The magnetization curve of a spin-½ Heisenberg strip with three sites, one square and one pentagon per cell

Each cell n ∈ ℤ has spins aₙ, bₙ and cₙ of length ½ (ħ = 1), and

H = H₀ − h Sᶻ_total, with H₀ = Σₙ [aₙ·bₙ + aₙ·bₙ₊₁ + bₙ·aₙ₊₁ + bₙ·cₙ₊₁ + cₙ·aₙ₊₂].

Bound M, the ground state's Sᶻ per cell, for h ≥ 0.

Bounds on energies, M and h are rounded outwards (lower ones down, upper ones up). Widths come from the printed bounds.

Let e(h) be the ground-state energy per cell. At h = 1.8, the translates of

K = 0.5 a₁·b₁ + 0.5 a₂·b₂ + a₁·b₂ + 0.3 b₁·a₂ + 0.7 b₂·a₃ + b₁·c₂ + c₁·a₃ − 0.6 aᶻ₁ − 0.2 aᶻ₂ − aᶻ₃ − bᶻ₁ − 0.8 bᶻ₂ − 0.9 cᶻ₁ − 0.9 cᶻ₂

add up to H. The lowest sectors of K begin at −2.348 for total Sᶻ = −½ (35 states), −2.649 for ½ (35), −2.654 for 3/2 (21) and −2.367 for 5/2 (7). So e(1.8) ≥ −2.654.

Below, L ≤ e comes in the same way from clusters of up to ten spins, with the best added operator that cancels between translates. These are separate certificates, which are not printed, and L(1.8) = −2.315 improves on the bound from K. A matrix-product state with ⟨H₀⟩ ≤ ε and magnetization m (both rounded safely) gives e ≤ U = ε − hm, rounded up. Reversing all spins shows that M ≥ 0 for h > 0. A ground state at h is a trial state at h′, so (h′ − h)M ≤ U(h) − L(h′), and the best h′ on each side gives the last column. A cluster certificate proves M = 1.5 for h > 3.501.

h | ε | m | U | L | proved M
0 | −1.5645 | 0 | −1.5645 | −1.796 | within ±0.38
0.3 | −1.5513 | 0.0925 | −1.579 | −1.808 | 0 to 0.48
0.6 | −1.4622 | 0.2721 | −1.6254 | −1.847 | 0 to 0.58
0.9 | −1.2984 | 0.5 | −1.7484 | −1.918 | 0 to 0.63
1.2 | −1.2984 | 0.5 | −1.8984 | −2.018 | 0.10 to 0.70
1.5 | −1.2984 | 0.5 | −2.0484 | −2.149 | 0.22 to 0.80
1.8 | −0.9155 | 0.7368 | −2.2417 | −2.315 | 0.37 to 0.90
2.1 | −0.7148 | 0.8398 | −2.4783 | −2.524 | 0.54 to 0.99
2.4 | −0.4868 | 0.9412 | −2.7456 | −2.779 | 0.73 to 1.09
2.7 | −0.2219 | 1.045 | −3.0434 | −3.07 | 0.88 to 1.19
3 | 0.0821 | 1.1517 | −3.373 | −3.398 | 1.01 to 1.29
3.3 | 0.4413 | 1.2655 | −3.7348 | −3.758 | 1.12 to 1.39
3.6 | 1.25 | 1.5 | −4.15 | −4.15 | 1.5

The trial states stay at m ≈ 1/2 (1/3 of saturation) from h = 0.9 to 1.5, but with U − L up to 0.1696 there, M is held only loosely. The trial state at h = 0.9 has, averaged over n, ⟨aᶻₙ⟩ = −0.108, ⟨bᶻₙ⟩ = 0.206, ⟨cᶻₙ⟩ = 0.402, ⟨aₙ·bₙ⟩ = −0.408, ⟨aₙ·bₙ₊₁⟩ = −0.288, ⟨bₙ·aₙ₊₁⟩ = −0.297, ⟨bₙ·cₙ₊₁⟩ = −0.003 and ⟨cₙ·aₙ₊₂⟩ = −0.302.

At h = 1.2, the rows 0.3 and 1.8 give (−1.808 + 1.8984)/0.9 ≤ M ≤ (−1.8984 + 2.315)/0.6. That interval depends on the cluster (a run of sites in the order a₁, b₁, c₁, a₂, …) as follows. The row a₁…a₃ beats the −2.654 of K on the same cluster, because K has only simple weights and no other added operator.

best of up to three clusters of each length, by the sum of both L | L(0.3) | L(1.8) | M(1.2) | width, as a part of saturation | time
a₁…a₃ | −2.285 | −2.465 | 0 to 0.95 | 63% | 0.1 s
a₁…b₃ | −2.284 | −2.42 | 0 to 0.87 | 58% | 0.3 s
a₁…c₃ | −1.885 | −2.362 | 0.01 to 0.78 | 51% | 1 s
first table (up to 10 spins) | −1.808 | −2.315 | 0.10 to 0.70 | 40% | 8 s

The rounded table can't prove an exactly flat plateau, but it limits how wide one can be. A state of magnetization M has ⟨H₀⟩ ≥ L + hM for every row of the first table. To be a ground state it must lie at or below every trial energy, which is possible only between the fields listed here for chosen values of M.

M | ⟨H₀⟩ ≥ | lowest h | highest h
0 | −1.796 | 0 | (−1.2984 + 1.796)/0.5 ≤ 1.00
1/2 | −1.399 | (−1.399 + 1.5513)/(0.5 − 0.0925) ≥ 0.37 | (−0.7148 + 1.399)/(0.8398 − 0.5) ≤ 2.02
1 | −0.37 | (−0.37 + 0.7148)/(1 − 0.8398) ≥ 2.15 | (0.0821 + 0.37)/(1.1517 − 1) ≤ 2.99